Two electrons in a triple well, in one dimension

Two electrons (ħ = m = 1) move in the continuum on the whole line, in the potential v(x) = −5 exp(−(x + 2.5)²) − 4 exp(−x²) − 4.5 exp(−(x − 2.5)²). They have the softened Coulomb repulsion w(r) = 1/√(r² + 0.25). E is the lowest singlet, and E′ the lowest triplet.

Bounds, including those on v, orbital energies and Onsager's cost, are rounded outwards (lower ones down, upper ones up). Tabulated gaps come from the printed numbers.

Cutting the line at ±6 with Neumann conditions can only lower E, and v ≥ −0.001 outside. With one or two electrons out there, their repulsion dropped and the rest bounded as below, the energy is at least −3.662 − 0.001 = −3.663 or −2 × 0.001 = −0.002. So a lower bound for |x| < 6 holds on the whole line, up to −3.663.

Inside the cuts, orbitals 1 to 3 have energies of at least −3.662, −3.260, −2.877. Dropping w gives E ≥ −2 × 3.662 = −7.324.

Onsager: w is positive definite, so the two electrons with countercharges 0.8, 0.3 and 0.5 at −2.5, 0 and 2.5 have energy ≥ 0, self-terms included. In place of their repulsion, v gains 0.8w(|x + 2.5|) + 0.3w(|x|) + 0.5w(|x − 2.5|), at a cost of ½(2 + 0.8² + 0.3² + 0.5²)w(0) + 0.39w(2.5) + 0.4w(5) ≤ 3.213. The new levels inside the cuts give E ≥ −2 × 2.211 − 3.213 = −7.635, worse than dropping w.

A preliminary trial state gives E ≤ −6.7. Bazley's inequality w ≥ P[P(w + c)⁻¹P]⁻¹P − c holds for any projection P and shift c > 0. If P keeps the orbital products with energy under the cutoff −6.7 + c, all others stay at or above −6.7, and a finite matrix gives the bound. For the orbitals (1,1) alone, ⟨w⟩ ≈ 1.420 would become 1/0.7099 − 0.15 ≈ 1.259 at c = 0.15. The cutoff −6.55 keeps (1,1) and (1,2), where 1/(w + 0.15) ≈ [[0.710, −0.063], [−0.063, 2.757]]. From unrounded entries and orbital energies, H becomes [[−6.062, 0.032], [0.032, −6.707]], which gives −6.709. The final trial state's main configurations in the first eight orbitals have these uncertified weights.
orbitals | energy | in that matrix's lowest state | in the final trial state
(1,2) | −3.662 − 3.260 = −6.922 | 0.9975 | 0.9902
(1,3) | −3.662 − 2.877 = −6.539 | left out | 0.0065
(1,1) | −2 × 3.662 = −7.324 | 0.0025 | 0.0022
(2,3) | −3.260 − 2.877 = −6.137 | left out | 0.0005
(2,2) | −2 × 3.260 = −6.520 | left out | 0.0004
all others | – | under 0.0005 | 0.0002

Rayleigh–Ritz with walls at ±6 gives upper bounds, and gaps are relative to w's effect, 0.617.
c | cutoff | Neumann states | lower | upper | gap | time
0.15 | −6.55 | 2 | −6.7088 | −6.7008 | 1.3% | 80 ms
2 | −4.7 | 9 | −6.70660 | −6.70646 | 0.023% | 90 ms
5 | −1.7 | 33 | −6.7065735 | −6.7065677 | 0.00094% | 90 ms
Neumann cuts at ±3 give −7.682 inside but only −8.060 outside, and walls there give −5.445. Neumann cuts at ±4 give −6.745 inside and −4.206 outside, and walls there give −6.672. Altogether −6.7065735 ≤ E ≤ −6.7065677. Even without w, the enclosures of the orbital energies would leave a gap of 2.6×10⁻⁶.

The same method encloses the other state.
state | bound without w (inside the cuts) | main orbitals and weight | lower | upper | minus E
lowest triplet | −6.922 | (1,2), 99% | −6.706368 | −6.706349 | [0.0001997, 0.0002245]

Other repulsions give:
w | E | E′ − E
0.1/√(r² + 0.25) | [−7.18196, −7.18194] | [0.28313, 0.28316]
0.25/√(r² + 0.25) | [−6.97413, −6.97411] | [0.10782, 0.10785]
0.5/√(r² + 0.25) | [−6.81375, −6.81373] | [0.00117, 0.00120]
1.5/√(r² + 0.25) | [−6.60139, −6.60137] | [0.00006, 0.00009]